Periodic minorants for the fluxonium potential 2φ² + cos φ

A Josephson junction shunted by an inductor, at half a flux quantum, has H = 4n² + V in units of its charging energy, with V = 2φ² + cos φ. Here n = −i d/dφ, and φ runs over the whole line. Bound the two lowest levels, E₀ and E₁.

Bounds, including those on π² and E₁ − E₀, are rounded outwards (lower ones down, upper ones up). Gaps come from the printed numbers.

Replacing the cosine by −1 leaves an oscillator of frequency √32, so E₀ ≥ 1.82 and E₁ ≥ 7.48. To do better, take a whole number M, put z = cos(φ/M), and keep the first J of the positive terms in φ² = M²[2(1 − z) + (1/3)(1 − z)² + (4/45)(1 − z)³ + …], for |φ| ≤ πM. Neumann cuts at ±πM only lower the levels, so in each parity the lesser of the inner level and the least V outside is a lower bound. With M = 2, V > 77.4 outside, as π² > 9.8, and J = 1 gives V ≥ 2z² − 16z + 15 inside. The inner problem's lowest even and odd states ψ have the sign of a factor G, so μₜ = ∫zᵗGψ dφ are moments of a positive measure (Handy and Bessis). Write (H − E)Gh(z) = GR, with primes for d/dz. Then ∫GRψ dφ = 0 is their recursion.
For E₀, with G = 1 and μ₀ = 1:
  R = (z² − 1)h″ + zh′ + (2z² − 16z + 15 − E)h
  2μₜ₊₂ − 16μₜ₊₁ + [(t² + 15) − E]μₜ − t(t − 1)μₜ₋₂ = 0
  μ₂ = −7.5 + 0.5E + 8μ₁
  μ₃ = −60 + 4E + 56μ₁ + 0.5Eμ₁
  μ₄ = −407.75 + 23.5E + 0.25E² + 372μ₁ + 8Eμ₁
At E = 3.4,
  h = z⁴ + 1.4z² + 0.3z + 0.25
  h′ = 4z³ + 2.8z + 0.3
  h″ = 12z² + 2.8
  R = 2z⁶ − 16z⁵ + 30.4z⁴ − 21.8z³ + 5.54z² − 0.22z + 0.1
R is positive for −1 < z < 1. As h > 0 too, the local energy E + R/h exceeds E, and E₀ > 3.4 (Barta).
For E₁, with G = sin(φ/4) and μ₀ = 1:
  R = (z² − 1)h″ + (2z + 1)h′ + (2z² − 16z + 15.25 − E)h
  2μₜ₊₂ − 16μₜ₊₁ + [0.25(4t² + 4t + 61) − E]μₜ + tμₜ₋₁ − t(t − 1)μₜ₋₂ = 0
  μ₂ = −7.625 + 0.5E + 8μ₁
  μ₃ = −61.5 + 4E + 55.375μ₁ + 0.5Eμ₁
  μ₄ = (−26239 + 1464E + 16E² + 22848μ₁ + 512Eμ₁)/64
At E = 8.1,
  h = z⁴ + z³ + 1.5z² + 0.9z + 0.35
  h′ = 4z³ + 3z² + 3z + 0.9
  h″ = 12z² + 6z + 3
  R = 2z⁶ − 14z⁵ + 14.15z⁴ + 0.95z³ − 2.975z² − 0.365z + 0.4025
R is positive for −1 < z < 1, with minimum 0.061 at z ≈ 0.445. Also h > 0, so E₁ > 8.1.

The table has the best bounds found for other M and J too, each with an exactly checked h. Diagonalization guides the choice of M, E and the highest moment, and the times leave out the lower orders run first. The gap is from E₀'s lower bound to its best upper bound, which is given below, relative to E₁ − E₀ ≈ 5.15.

M | J | highest moment in either parity | E₀ ≥ | E₁ ≥ | gap | seconds
2 | 1 | 8 | 3.441 | 8.29 | 0.015 | 0.2
2 | 2 | 12 | 3.5101 | 8.615 | 0.0017 | 0.2
3 | 1 | 12 | 3.485 | 8.50 | 0.0066 | 0.2
3 | 3 | 16 | 3.51858 | 8.6690 | 3.2×10⁻⁵ | 0.3
4 | 4 | 20 | 3.5187379 | 8.670340 | 9.6×10⁻⁷ | 0.4
5 | 8 | 24 | 3.518742823 | 8.67036016 | 5.8×10⁻⁹ | 0.9

For M = 3 and J = 3 the potential is 2.4z³ + 10.8z² − 55.8z + 43.6. Moments up to z⁴, z⁸, z¹² and z¹⁶ give E₀ ≥ 1.2, 3.487, 3.51856 and 3.51858.

From above, a Gaussian of variance v, and φ times it, have the energies
  1/v + 2v + exp(−0.5v)
  3/v + 6v + (1 − v) exp(−0.5v)

oscillator states of each parity | v | E₀ ≤ | E₁ ≤
1 | 0.7 | 3.534 | 8.698
4 | 0.7 | 3.518742892 | 8.67036048
12 | 0.7 | 3.518742853 | 8.67036034
45 | 0.3 | 3.518742853 | 8.67036034

So the best bounds put the transition energy E₁ − E₀ in [5.151617307, 5.151617517].